A ladder of bounds on the lowest ¹Σ⁺ and ³Σ⁺ levels of LiH₆⁷⁺ (line, R = 1.5 bohr)

Two electrons move in the continuum around fixed nuclei: Li, H(1), H(2), H(3), H(4), H(5) and H(6) lie on a line in that order, with spacing R, where R = 1.5. In atomic units Ĥ = h₁ + h₂ + 1/r₁₂, with h = −∇²/2 − 3/r_Li − 1/r_H(1) − 1/r_H(2) − 1/r_H(3) − 1/r_H(4) − 1/r_H(5) − 1/r_H(6). Energies omit the nuclear repulsion, 5·1/1.5 + 3/1.5 + 4·1/3 + 3/3 + 3·1/4.5 + 3/4.5 + 2·1/6 + 3/6 + 1/7.5 + 3/7.5 + 3/9 = 10.7. The point group is C∞v, of whose rotations about the z axis only multiples of 45° are used to sort the states. In each of the sectors ¹Σ⁺ (totally symmetric) and ³Σ⁺, the levels are E₀ ≤ E₁ ≤ …, with each multiplet counted once. Enclose E₀.

Bounds are rounded outwards (lower ones and ρ down, upper ones up). Percentage gaps come from the printed numbers.

The simplest bound unites the centres. With the hydrogen-like g_A = −∇²/2 − 9/r_A, h = (1/3)g_Li + (1/9)g_H(1) + (1/9)g_H(2) + (1/9)g_H(3) + (1/9)g_H(4) + (1/9)g_H(5) + (1/9)g_H(6), so dropping the repulsion and filling each g's shells gives at least −81 for singlets (1s²) and −50.625 for triplets (1s 2s). The states of h below −2.9 are counted by the eigenvalues above 1 of its Birman–Schwinger kernel. Expanding that in 1995 Sturmians, with a bound on the rest, shows that eigenvalue number 5 is at most 0.987, so there are only 4: 4×σ. Gaussian orbitals |i⟩ approximate those, and 3×π + 9×σ more, marked °, allow for correlation. Bounds on their residuals prove h ≥ Σ eᵢ|i⟩⟨i| − 2.9(1 − P), where P projects on all 19. These are the main ones used below, with their radius about the centre of charge, their mean inverse distance from each kind of centre (which shows where they sit) and their e:

orbital | √⟨r²⟩ | ⟨1/r_Li⟩ | ⟨1/r_H(1)⟩ | ⟨1/r_H(2)⟩ | ⟨1/r_H(3)⟩ | ⟨1/r_H(4)⟩ | ⟨1/r_H(5)⟩ | ⟨1/r_H(6)⟩ | e
1σ | 3.51 | 2.98 | 0.69 | 0.34 | 0.22 | 0.17 | 0.13 | 0.11 | −6.150
2σ | 1.99 | 0.59 | 1.16 | 0.90 | 0.48 | 0.28 | 0.19 | 0.15 | −3.711
3σ | 2.14 | 0.34 | 0.53 | 0.59 | 0.95 | 0.74 | 0.40 | 0.24 | −3.353
4σ | 2.97 | 0.31 | 0.44 | 0.61 | 0.52 | 0.77 | 0.69 | 0.36 | −3.029
5σ° | 3.4 | 0.34 | 0.40 | 0.66 | 0.66 | 0.55 | 0.89 | 0.58 | −2.650
6σ° | 3.7 | 1.09 | 0.58 | 0.37 | 0.36 | 0.33 | 0.25 | 0.32 | −2.234

¹Σ⁺ has 13·14/2 (σ⊗σ) + 3·4/2 (π⊗π) = 97 configurations. ³Σ⁺ has 13·12/2 (σ⊗σ) + 3·2/2 (π⊗π) = 81 configurations. Without repulsion a configuration has its bare energy, the sum of its e. A state with an electron outside P is only known to lie above −6.150 − 2.9 = −9.050, a ceiling on every bound from these orbitals. Bazley's projection restores part of the repulsion: by Cauchy–Schwarz, 1/r₁₂ is at least the operator that is (Q r₁₂ Q)⁻¹ on a set Q of configurations and 0 elsewhere, so that replacement lowers every level.

Alone in Q, a configuration is lifted by 1/⟨r₁₂⟩, which is less than its true ⟨1/r₁₂⟩, while the others stay at their bare energies. The lowest few are:

sector | configuration | bare | ⟨r₁₂⟩ | bare + 1/⟨r₁₂⟩ | ⟨1/r₁₂⟩
¹Σ⁺ | (1σ)² | −6.150 − 6.150 = −12.300 | 0.7374 | −10.94 | 1.86
¹Σ⁺ | 1σ 2σ | −6.150 − 3.711 = −9.861 | 2.291 | −9.42 | 0.595
¹Σ⁺ | 1σ 3σ | −6.150 − 3.353 = −9.503 | 4.340 | −9.27 | 0.343
¹Σ⁺ | 1σ 4σ | −6.150 − 3.029 = −9.179 | 5.150 | −8.98 | 0.313
¹Σ⁺ | 1σ 5σ° | −6.150 − 2.650 = −8.800 | 5.493 | −8.62 | 0.337
³Σ⁺ | 1σ 2σ | −6.150 − 3.711 = −9.861 | 2.342 | −9.43 | 0.519
³Σ⁺ | 1σ 3σ | −6.150 − 3.353 = −9.503 | 4.362 | −9.27 | 0.308
³Σ⁺ | 1σ 4σ | −6.150 − 3.029 = −9.179 | 5.168 | −8.99 | 0.281
³Σ⁺ | 1σ 5σ° | −6.150 − 2.650 = −8.800 | 5.515 | −8.62 | 0.288
³Σ⁺ | 1σ 6σ° | −6.150 − 2.234 = −8.384 | 2.637 | −8.00 | 0.722

With Q made of all configurations of the lowest orbitals (100 s in all), each sector's first two levels are bounded as follows:

orbitals | size of Q in ¹Σ⁺ | E₀ ≥ | E₁ ≥ | size of Q in ³Σ⁺ | E₀ ≥ | E₁ ≥
1 | 1 | −10.944 | −9.861 | 0 | −9.861 | −9.503
2 | 3 | −10.934 | −9.503 | 1 | −9.503 | −9.434
3 | 6 | −10.929 | −9.431 | 3 | −9.444 | −9.212
4 | 10 | −10.925 | −9.431 | 6 | −9.443 | −9.207
12 | 39 | −10.854 | −9.427 | 29 | −9.439 | −9.201
19 | 97 | −10.781 | −9.422 | 81 | −9.436 | −9.196

For a normalized ψ of K symmetrized correlated Gaussians, λ = ⟨Ĥ⟩ is an upper bound and r = (Ĥ − λ)ψ is the residual. If λ < ρ ≤ E₁, then (Ĥ − E₀)(Ĥ − ρ) ≥ 0, which gives Temple's E₀ ≥ λ − ‖r‖²/(ρ − λ). Even with half its kinetic energy, h is certified to stay above −15. So with T the electrons' kinetic energy and any s > 0, Ĥ + c ≥ (T + s)/2 for c = 30 + s/2. Dividing the product by Ĥ + c discounts the residual's short wavelengths, and gives the weighted bound E₀ ≥ λ − μ(ρ + c)/(ρ − λ) for a certified μ ≥ 2⟨r|(T + s)⁻¹|r⟩. Both norms are rounded up far enough to cover the rounding of λ.

¹Σ⁺ has ρ = −9.422, s = 10 and c = 35:

K | λ | ‖r‖² | μ | Temple's bound | weighted bound | seconds
4 | −10.540 | 23.1 | 0.107 | −31.3 | −12.988 | 0.2
8 | −10.586 | 13.3 | 0.0284 | −22.1 | −11.211 | 0.4
16 | −10.599 | 7.88 | 0.00631 | −17.30 | −10.737 | 1.0
32 | −10.6018 | 3.18 | 0.000728 | −13.30 | −10.6176 | 2.6
64 | −10.60220 | 1.17 | 7.14×10⁻⁵ | −11.594 | −10.60375 | 8.5
128 | −10.602231 | 0.430 | 5.48×10⁻⁶ | −10.967 | −10.602350 | 29
256 | −10.6022333 | 0.307 | 6.78×10⁻⁷ | −10.863 | −10.6022480 | 110

In the last row ρ − λ = 1.1802333, so the weighted bound subtracts 6.78×10⁻⁷·25.578/1.1802333 ≤ 0.0000147.

³Σ⁺ has ρ = −9.196, s = 10 and c = 35:

K | λ | ‖r‖² | μ | Temple's bound | weighted bound | seconds
4 | −9.234 | 16.7 | 0.145 | −448.8 | −107.697 | 0.3
8 | −9.350 | 13.8 | 0.0835 | −99.0 | −23.342 | 0.7
16 | −9.402 | 9.75 | 0.0415 | −56.8 | −14.601 | 1.4
32 | −9.424 | 5.66 | 0.0112 | −34.3 | −10.692 | 2.8
64 | −9.4299 | 3.06 | 0.00232 | −22.6 | −9.6859 | 6.1
128 | −9.4309 | 1.15 | 0.000259 | −14.33 | −9.4594 | 22
256 | −9.43106 | 0.510 | 2.53×10⁻⁵ | −11.61 | −9.43384 | 80

In the last row ρ − λ = 0.23506, so the weighted bound subtracts 2.53×10⁻⁵·25.804/0.23506 ≤ 0.00278.

Here are the lower bounds together. In brackets is each one's gap to the best upper bound, relative to the ionization energy (the ion's ground energy, from a separate trial function, less this level's upper bound: −6.148 + 10.602 = 4.454 for ¹Σ⁺, −6.148 + 9.431 = 3.283 for ³Σ⁺).

method | ¹Σ⁺ | ³Σ⁺
united centres | −81 (1581%) | −50.625 (1255%)
bare | −12.300 (38%) | −9.861 (13%)
Bazley, one configuration | −10.944 (7.7%) | −9.503 (2.2%)
Bazley, 19 orbitals | −10.781 (4.0%) | −9.436 (0.15%)
Temple | −10.863 (5.9%) | −11.61 (66%)
weighted | −10.6022480 (0.00033%) | −9.43384 (0.085%)
E₀ ∈ | [−10.6022480, −10.6022333] | [−9.43384, −9.43106]

³Σ⁺ − ¹Σ⁺ is in [1.1683933, 1.1711880], and the first row whose bound on ³Σ⁺ proves that order is "bare". Adding 10.7 for the centres puts ¹Σ⁺ above 0.097, at least 7.319 above separated ground-state Li⁺ + H⁺ + H⁺ + H⁺ + H⁺ + H⁺ + H⁺ (at most −(3 − 5/16)² ≤ −7.222, by a screened 1s² trial function). Adding 10.7 for the centres puts ³Σ⁺ above 1.266, at least 6.266 above separated ground-state Li²⁺ + H + H⁺ + H⁺ + H⁺ + H⁺ + H⁺ (−9/2 − 1/2 = −5). The lowest triplet is ³Σ⁺, as the same methods give at least −9.050 in every other sector. The last trial functions have these means, which are not bounds (Σ runs over the electrons, and equivalent centres are averaged):

state | kinetic energy | r₁₂ | 1/r₁₂ | Σ1/r_Li | Σ1/r_H(1) | Σ1/r_H(2) | Σ1/r_H(3) | Σ1/r_H(4) | Σ1/r_H(5) | Σ1/r_H(6)
¹Σ⁺ | 7.127 | 0.891 | 1.529 | 5.283 | 1.432 | 0.691 | 0.454 | 0.339 | 0.270 | 0.224
³Σ⁺ | 5.310 | 3.55 | 0.337 | 3.332 | 1.368 | 1.302 | 1.036 | 0.655 | 0.416 | 0.303